Building a superpotential for the Morse potential, one function at a time

In the continuum in three dimensions, H = −∇² + V(r) (ħ = 1, mass ½), with V(r) = 300(12e^(−2r) − 2e^(−r)). Bound the lowest level E with ℓ = 0 and with ℓ = 1 by factorizing H. Errors are relative to the binding energy.

Bounds are rounded outwards (lower ones down, upper ones up). Errors come from the printed numbers, unless stated otherwise.

For ℓ = 0 and any φ(r), let A = d/dr − 1/r + φ. On reduced radial functions H = A†A + L, where L = V + φ′ + 2φ/r − φ², so E ≥ inf L (Barta), as A†A ≥ 0. If the solution of Au = 0 has a finite norm and energy, it gives the upper bound ⟨L⟩. Maximizing inf L is a convex problem. Of 27 candidate terms, each step adds the one that does best and can be rounded and proved in interval arithmetic, with near ties going to the shorter formula. A few of the others, picked by rank, are compared with it, using unrounded and uncertified optima. The tables give each step's bounds, L at a few radii, and the time to round and prove the lower bound. Errors are measured from the middle of the node count's interval.

1. Alone, r/√(100 + r²) leaves an error of 22%. Using r/(100 + r²) instead would make it about the same, and using r e^(−0.01r²) instead would make it about the same. With φ = 2r/√(100 + r²), L = 6/√(100 + r²) − 4r²/(100 + r²) − 600e^(−r) − 2r²/(100 + r²)^(3/2) + 3600e^(−2r) ≥ −24.7, tightest at r ≈ 2.5. Here u = r exp(−2√(100 + r²)).
2. Adding r e^(−2r) removes 45% of the error. That gain would be 52% as large with r e^(−0.25r²), under 1% with a constant and under 1% with 1/r. With φ = 4.7r/√(100 + r²) − 86r e^(−2r), L = 14.1/√(100 + r²) − 22.09r²/(100 + r²) − 600e^(−r) − 4.7r²/(100 + r²)^(3/2) + 3342e^(−2r) + 172r e^(−2r) + 808.4r²e^(−2r)/√(100 + r²) − 7396r²e^(−4r) ≥ −22.7, tightest at r ≈ 2.5. Here u = r exp(−4.7√(100 + r²) − 21.5e^(−2r) − 43r e^(−2r)).
3. Adding r e^(−0.01r²) removes 76% of the error. That gain would be 99% as large with r/(100 + r²), 83% with e^(−0.1r) and 26% with 1/r. With φ = 3r/√(100 + r²) − 127r e^(−2r) + 0.62r e^(−0.01r²), φ′ = 300/(100 + r²)^(3/2) + 127(2r − 1)e^(−2r) + 0.0124(50 − r²)e^(−0.01r²) and L ≥ −20.85, tightest at r ≈ 2.6.
4. Adding r e^(−0.25r²) removes 92% of the error. That gain would be 82% as large with e^(−2r). With φ = −4.5r/√(100 + r²) − 114.4r e^(−2r) + 1.63r e^(−0.01r²) − 1.599r e^(−0.25r²), φ′ = −450/(100 + r²)^(3/2) + 114.4(2r − 1)e^(−2r) + 0.0326(50 − r²)e^(−0.01r²) + 0.7995(r² − 2)e^(−0.25r²) and L ≥ −20.298, tightest at r ≈ 2.6 and 5.5.
5. Adding r/(4 + r²) removes 98% of the error. That gain would be about as large with r/√(0.25 + r²). With φ = −4.3r/√(100 + r²) − 111.57r e^(−2r) + 1.549r e^(−0.01r²) − 2.0313r e^(−0.25r²) + 1.3295r/(4 + r²), φ′ = −430/(100 + r²)^(3/2) + 111.57(2r − 1)e^(−2r) + 0.03098(50 − r²)e^(−0.01r²) + 1.01565(r² − 2)e^(−0.25r²) − 1.3295(2 + r)(r − 2)/(4 + r²)² and L ≥ −20.2511, tightest at r ≈ 2.1, 2.7 and 3.2.

A validated node count gives −20.25001 < E < −20.24999.
step | lower | error | upper | error | L(2) | L(2.3) | L(2.6) | L(3) | L(4) | time
1 | −24.7 | 22% | 37.4 | 285% | −14.8 | −23.6 | −24.4 | −20.7 | −9.8 | 30 ms
2 | −22.7 | 12% | −18.9 | 6.7% | −17.3 | −22.1 | −22.3 | −19.5 | −11.0 | 70 ms
3 | −20.85 | 3.0% | −20.211 | 0.19% | −18.58 | −20.19 | −20.84 | −20.18 | −16.70 | 0.1 s
4 | −20.298 | 0.24% | u ∉ L² | – | −20.210 | −20.261 | −20.296 | −20.213 | −19.978 | 0.3 s
5 | −20.2511 | 0.0054% | u ∉ L² | – | −20.2481 | −20.2503 | −20.2509 | −20.2509 | −20.2451 | 0.3 s

Refitting without one term multiplies the final unrounded error by 4.6 (r/√(100 + r²)), 500 (r e^(−2r)), 31 (r e^(−0.01r²)), 340 (r e^(−0.25r²)) and 48 (r/(4 + r²)). At step 5 the dual optimum (uncertified), the lowest-energy distribution that these terms can't rule out, puts probabilities 0.1990, 0.6564, 0.1443 and 0.0003 at r ≈ 2.12, 2.66, 3.30 and 4.74. Its ⟨r⟩ ≈ 2.65 and ⟨V⟩ ≈ −22.5 compare with the true 2.65 and −22.5.

For ℓ = 1, L = V + φ′ + 4φ/r − φ².

1. Alone, r/√(100 + r²) leaves an error of 21%. Using r/(100 + r²) instead would make it about the same, and using r e^(−0.01r²) instead would make it about the same. With φ = 4r/√(100 + r²), L = 20/√(100 + r²) − 16r²/(100 + r²) − 600e^(−r) − 4r²/(100 + r²)^(3/2) + 3600e^(−2r) ≥ −24.1, tightest at r ≈ 2.5. Here u = r² exp(−4√(100 + r²)).
2. Adding r e^(−2r) removes 31% of the error. That gain would be 45% as large with r e^(−0.25r²). With φ = 4.7r/√(100 + r²) − 64r e^(−2r), L = 23.5/√(100 + r²) − 22.09r²/(100 + r²) − 600e^(−r) − 4.7r²/(100 + r²)^(3/2) + 3280e^(−2r) + 128r e^(−2r) + 601.6r²e^(−2r)/√(100 + r²) − 4096r²e^(−4r) ≥ −22.8, tightest at r ≈ 2.5. Here u = r² exp(−4.7√(100 + r²) − 16e^(−2r) − 32r e^(−2r)).
3. Adding r e^(−0.01r²) removes 82% of the error. That gain would be 99% as large with r/(100 + r²). With φ = r/√(100 + r²) − 121r e^(−2r) + 0.95r e^(−0.01r²), φ′ = 100/(100 + r²)^(3/2) + 121(2r − 1)e^(−2r) + 0.019(50 − r²)e^(−0.01r²) and L ≥ −20.47, tightest at r ≈ 2.6.

A validated node count gives −19.9505 < E < −19.9504.
step | lower | error | upper | error | L(2) | L(2.3) | L(2.6) | L(3) | L(4) | time
1 | −24.1 | 21% | 9.4 | 147% | −13.9 | −22.8 | −23.8 | −20.4 | −10.2 | 30 ms
2 | −22.8 | 14% | −17.9 | 10% | −16.2 | −22.1 | −22.5 | −19.3 | −10.4 | 70 ms
3 | −20.47 | 2.6% | −19.925 | 0.13% | −18.32 | −19.81 | −20.45 | −19.96 | −17.30 | 0.1 s

At step 3 the dual optimum (uncertified), the lowest-energy distribution that these terms can't rule out, puts probabilities 0.0095, 0.9866 and 0.0039 at r ≈ 1.21, 2.64 and 7.89. Its ⟨r⟩ ≈ 2.65 and ⟨V⟩ ≈ −22.8 compare with the true 2.65 and −22.5.

These factorizations alone put the excitation energy below 0.33.